A particle in an octomino

· · · · A
B · · C D
E F G H ·

A to H are unit squares. Bound the lowest eigenvalue λ of the continuum −∇² in the lettered region, with ψ = 0 on its walls. Then bound the probabilities of some well-occupied squares.

Bounds, including those on probabilities, are rounded outwards (lower ones down, upper ones up). Gaps and the probabilities' ranges come from the printed bounds.

Enlarging the region lowers λ, so the enclosing 5×3 box gives λ ≥ π²(1/25 + 1/9) ≥ 1.491. Rounding it into a disc of the same area 8 also lowers it (Faber–Krahn), so λ ≥ 2.4048²π/8 ≥ 2.271. Along a wall-to-wall chord of length ℓ, the kinetic energy is at least π²/ℓ² per unit probability. Summed over the axis-parallel chords through a point, 1/ℓ² is 1/16 + 1/4 = 5/16 in E and H; 1/4 + 1/4 = 1/2 in C and D; 1/16 + 1 = 17/16 in F and G; 1/4 + 1 = 5/4 in A and B. So λ ≥ 5π²/16 ≥ 3.084.

The inscribed 4×1 rectangle EFGH gives λ ≤ 17π²/16 ≤ 10.49. A better trial state mixes the normalized ground states of four rectangles, each extended by zero: u₁ on EFGH (4×1, level 10.49), u₂ on AD (1×2, level 12.34), u₃ on CD (2×1, level 12.34) and u₄ on CH (1×2, level 12.34). Where they overlap, (∫uᵢuⱼ, ∫∇uᵢ·∇uⱼ) is (0.144, 0.445) for u₁u₄; (0.360, 1.78) for u₂u₃ and u₃u₄. These are rounded to the safe side, and ψ = 10u₁ + 6u₂ + 9u₃ + 9u₄ has ∫ψ² ≥ 421.12 and ∫|∇ψ|² ≤ 4053.02, so λ ≤ 9.625.

Hersch's method gives each shared edge its own number p, and adds p∫ψ² over that edge to the energy on one side and −p∫ψ² on the other, which changes nothing in total. Each square then separates into intervals with these Robin coefficients at their ends (∞ at walls), and λ is at least the lowest square's level. The table gives each interval's two coefficients and its ground state, with rounded constants and coordinates measured within the square, and adds up the exact levels, each rounded down.

square | x ends: ground state | y ends: ground state | level ≥
A | (∞, ∞): sin(πx) | (−1.9, ∞): sinh(1.80(1−y)) | 9.86 − 3.24 = 6.62
B | (∞, ∞): sin(πx) | (−1.9, ∞): sinh(1.80(1−y)) | 9.86 − 3.24 = 6.62
C | (∞, 0.5): sin(1.84x) | (0.4, ∞): sin(1.79(1−y)) | 3.37 + 3.20 = 6.57
D | (−0.5, ∞): sin(1.17(1−x)) | (∞, 1.9): sin(2.27y) | 1.35 + 5.14 = 6.49
E | (∞, −0.5): sin(1.17x) | (∞, 1.9): sin(2.27y) | 1.35 + 5.14 = 6.49
F | (0.5, −1.7): cosh(1.76x + 0.29) | (∞, ∞): sin(πy) | −3.09 + 9.86 = 6.77
G | (1.7, −1.8): cosh(1.80x + 1.8) | (∞, ∞): sin(πy) | −3.26 + 9.86 = 6.60
H | (1.8, ∞): sin(2.25(1−x)) | (∞, −0.4): sin(1.26y) | 5.04 + 1.59 = 6.63

Hence λ ≥ 6.49, set by D and E. Subdividing tightens this. Each row below uses the optimal p on its grid for the lower bound, and Rayleigh–Ritz with piecewise biquadratic functions for the upper one. Graded parts grow as 1:3:5:… from both ends.

parts per side | numbers p | functions | lower | upper | gap/upper | time
1 | 7 | 15 | 6.58 | 8.45 | 22% | 8 ms
2 equal | 46 | 93 | 7.34 | 8.32 | 12% | 20 ms
4 equal | 220 | 441 | 7.79 | 8.24 | 5.5% | 30 ms
8 equal | 952 | 1905 | 8.01 | 8.21 | 2.4% | 0.1 s
8 graded | 952 | 1905 | 8.08 | 8.19 | 1.3% | 90 ms
16 graded | 3952 | 7905 | 8.157 | 8.186 | 0.35% | 0.5 s

The certificate's 6.49 closes 67% of the gap between the chords' 3.084 and the upper bound 8.186.

Add a potential ±v where the ground state has probability P. As a trial state it gives λ(±v) ≤ λ ± vP, so with λ ≤ 8.186, Hersch's lower bounds on λ(+v) and λ(−v) confine P.

place | v | λ(+v) ≥ | λ(−v) ≥ | proved range of P | best trial state
C | 2 | 8.782 | 7.256 | 29.8% to 46.5% | 38.2%
H | 1 | 8.364 | 7.829 | 17.8% to 35.7% | 26.5%
D | 1 | 8.337 | 7.852 | 15.1% to 33.4% | 23.8%
G | 2 | 8.232 | 7.922 | 2.3% to 13.2% | 6.6%